An interlayer exciton in a magnetic field

The carriers' planes are d = 1 apart, so v = 1/√(r² + 1). In excitonic units the relative motion in the continuum plane has H = −½∇² + V, with V = −v + 0.0003125r² for equal masses and zero pseudomomentum in a field B = 0.05. Enclose E, the second level with angular momentum m = 0.

Bounds are rounded outwards (lower ones down, upper ones up), and coefficients so as to lower each tangent and raise the parabola. Gaps and percentages come from the printed numbers.

Near 0, v ≈ 1 − 0.5r², and far out v ≈ 1/r − 0.5/r³. Since V ≥ −1/r, the Coulomb level with one node, n = 3/2, gives E ≥ −1²/(2·1.5²) = −2/9. V is convex in 1/r, so it lies above its tangent at r = 2.7, −0.0351 − 0.837/r. Hence E ≥ −0.0351 − 0.837²/(2·1.5²) ≥ −0.1908. V is concave in r², so it lies below the parabola −0.1996 + 0.001514r² that touches at r = 7.4. Its frequency is ω = √0.003028, so E ≤ −0.1996 + 3ω ≤ −0.0345.

Some values, each from the unrounded v:
r | r·v | V | tangent | parabola
0.2 | 0.196 | −0.981 | −4.22 | −0.200
0.6 | 0.514 | −0.857 | −1.43 | −0.199
1 | 0.707 | −0.707 | −0.872 | −0.198
3 | 0.949 | −0.313 | −0.314 | −0.186
4 | 0.970 | −0.238 | −0.244 | −0.175
6 | 0.986 | −0.153 | −0.175 | −0.145
9 | 0.994 | −0.0851 | −0.128 | −0.0770
10 | 0.995 | −0.0683 | −0.119 | −0.0482
30 | 0.999 | 0.248 | −0.0630 | 1.16

Temple's E ≥ ⟨H⟩ − variance/(ρ − ⟨H⟩) needs a floor ρ under all but two levels of m = 0. The tangent at r = 5.8, with n = 5/2, gives 0.0266 − 1.079²/(2·2.5²) ≥ −0.0666. Counting nodes in a staircase below V gives ρ = −0.0122.

Lehmann's and Ritz's bounds from (1 + αr)exp(−αr), with a geometric sequence of α chosen afresh in each row. The moments (uncertified) are Ritz's, and the variance is that of the mixture with the highest Temple bound. Gaps are relative to the last ⟨v⟩.
functions | first α | ratio | ⟨r⟩ | ⟨v⟩ | variance | lower | upper | gap/⟨v⟩ | seconds, given the α
2 | 0.46 | 1.3 | 6.38 | 0.198 | 3.9e-4 | −0.1104 | −0.1060 | 0.020 | 0.02
3 | 0.54 | 1.3 | 5.72 | 0.221 | 1.1e-4 | −0.1095 | −0.1083 | 0.0054 | 0.03
4 | 0.5 | 1.5 | 5.73 | 0.221 | 4.9e-5 | −0.10876 | −0.10830 | 0.0021 | 0.03
6 | 0.6 | 1.2 | 5.70 | 0.221 | 1.6e-6 | −0.108409 | −0.108395 | 6.3e-5 | 0.04
9 | 0.5 | 1.2 | 5.70 | 0.221 | 2.0e-7 | −0.1084025 | −0.1084013 | 5.4e-6 | 0.05
13 | 0.4 | 1.2 | 5.70 | 0.221 | 1.7e-9 | −0.108401371 | −0.108401356 | 6.8e-8 | 0.07

So −0.108401371 ≤ E ≤ −0.108401356. Half of the variance comes from r < 2.7 with two functions, and from r < 13 with 13. Relative to ⟨v⟩, the earlier lower bounds fall short of the best upper one by 52% (Coulomb) and 37% (tangent).

Varying d:
d | tangent | parabola | lower | upper
0.35 | −0.2156 | −0.0356 | −0.14936 | −0.14935
0.7 | −0.2034 | −0.0351 | −0.12333 | −0.12331
1 | −0.1908 | −0.0345 | −0.10841 | −0.10840
1.4 | −0.1744 | −0.0334 | −0.09352 | −0.09351
2.8 | −0.1297 | −0.0276 | −0.06078 | −0.06076